The first gap of a non-separable three-dimensional optical lattice, without searching the zone

An atom in the infinite continuum has H = −(∂x² + ∂y² + 1.5∂z²) + V, of period 2π in each coordinate, with

V = −1.5 C₁ − C₂ − C₃ − 1.5 C₄ + 1.5 C₅ + 0.8 C₆ + 2 C₇
C₁ = cos x
C₂ = cos y
C₃ = cos z
C₄ = cos x cos z
C₅ = cos y cos z
C₆ = cos x cos y cos z
C₇ = cos x cos y cos 2z

All quantities are dimensionless, and Eₙ(k) is the nth Bloch level. Bound Δ = min E₂(k) − max E₁(k).

Bounds are rounded outwards (lower ones down, upper ones up). Percentages and bounds on Δ come from the printed numbers.

First compare with separable potentials. For factors in [−1, 1], a product falls short of 1 by at most the sum of their shortfalls, and is at most the mean of their squares. Both bounds are exact at the origin:

−1 + cos x + cos z ≤ C₄ ≤ 1/2 + (1/4) cos 2x + (1/4) cos 2z
−1 + cos y + cos z ≤ C₅ ≤ 1/2 + (1/4) cos 2y + (1/4) cos 2z
−2 + cos x + cos y + cos z ≤ C₆ ≤ 1/2 + (1/6) cos 2x + (1/6) cos 2y + (1/6) cos 2z
−2 + cos x + cos y + cos 2z ≤ C₇ ≤ 1/2 + (1/6) cos 2x + (1/6) cos 2y + (1/6) cos 4z
V ≥ V₋ = −7.85 + 1.3 cos x − 0.375 cos 2x + 3.3 cos y + 1.3 cos z + 1.625 cos 2z
V ≤ V₊ = 3.65 − 3 cos x + (7/15) cos 2x − cos y + (101/120) cos 2y − 2.5 cos z + (61/120) cos 2z + (1/3) cos 4z

Their bands are sums of one-dimensional bands, whose edges are periodic or antiperiodic levels. Leaving out the constants:

axis | V₋: band 1 starts above | V₋: band 2 starts above | V₊: band 1 ends below
x | −0.675 | 0.729 | −1.668
y | −2.083 | 0.190 | −0.278
z | −0.453 | 0.293 | −1.100

So E₁ ≤ 3.65 − 1.668 − 0.278 − 1.1 = 0.604 and, exciting along z, E₂ ≥ −7.85 − 0.675 − 2.083 + 0.293 = −10.315. These bounds overlap, so they don't decide whether there is a gap.

Next put walls at x, y, z = ±π. Every Bloch state is allowed by free (Neumann) walls, and every state within hard (Dirichlet) walls obeys any Bloch condition. So at all k, E₂ is at least the second free level N₂, and E₁ at most the first hard level D₁. The box's states separate by parity. Term by term V ≥ −(1.5×1 + 1×1 + 1×1 + 1.5×1 + 1.5×1 + 0.8×1 + 2×1) = −9.3, and subdividing the cell proves V ≥ v = −7.31.

The factor cosⁿ(x/2) vanishes on the walls, and has ⟨−∂x²⟩ = n²/(8n − 4) and ⟨cos hx⟩ = n!²/[(n − h)!(n + h)!]. The product with n = 3, 1 and 1 has kinetic energy 9/20 + 1/4 + 3/8, and ⟨C₁⟩ = 3/4, ⟨C₂⟩ = 1/2, ⟨C₃⟩ = 1/2, ⟨C₄⟩ = 3/8, ⟨C₅⟩ = 1/4, ⟨C₆⟩ = 3/16 and ⟨C₇⟩ = 0. So D₁ ≤ −1.087.

N₂ is the least of the second all-even free level and the other parities' lowest ones.

In large bases of sines and cosines, Ritz's method and a Schur complement, with V ≥ −7.31 on the omitted functions, give:

walls | first function | its energy | lowest level | second level
free | 1 | 0 | [−2.279, −2.278] | [−1.086, −1.085]
free | sin(z/2) | 0.875 | [−0.692, −0.691] | –
free | sin(y/2) | 0.75 | [−2.243, −2.242] | –
free | sin(x/2) | 1 | [−0.073, −0.072] | –
free | sin(y/2) sin(z/2) | 2 | [0.746, 0.747] | –
free | sin(x/2) sin(z/2) | 1.5 | [0.434, 0.435] | –
free | sin(x/2) sin(y/2) | 1.75 | [0.152, 0.153] | –
free | sin(x/2) sin(y/2) sin(z/2) | 2.525 | [1.867, 1.868] | –
hard | cos(x/2) cos(y/2) cos(z/2) | −0.775 | [−1.314, −1.313] | –

So N₂ ≥ −2.243, from the sin(y/2) level, D₁ ≤ −1.313, and Δ ≥ −0.930. Conversely, E₂ ≤ −1.433 at k = (0, 1/2, 0) and E₁ ≥ −2.239 at (1/2, 1/2, 1/2), so Δ ≤ 0.806. Here the bound on D₁ is 0.926 above that on E₁ and the bound on N₂ is 0.810 below that on E₂. Smaller bases, with at least one function for each level, fall short of that upper bound on Δ as follows.

kinetic energy up to | free functions | N₂ ≥ | D₁ ≤ | Δ ≥ | relative shortfall | time
1 | 10 | −6.33 | −0.77 | −5.56 | 790% | 0.1 s
2.5 | 28 | −5.56 | −0.77 | −4.79 | 694% | 0.2 s
5 | 65 | −3.40 | −1.09 | −2.31 | 387% | 83 ms
10 | 158 | −2.34 | −1.27 | −1.07 | 233% | 75 ms
20 | 400 | −2.25 | −1.31 | −0.94 | 217% | 0.1 s

Moving one pair of walls to 0 and 2π gives N₂ ≥ −2.278 and D₁ ≤ 0.486 for x; N₂ ≥ −1.434 and D₁ ≤ −2.238 for y; N₂ ≥ −2.271 and D₁ ≤ −0.661 for z. The best of these proves Δ ≥ 0.804.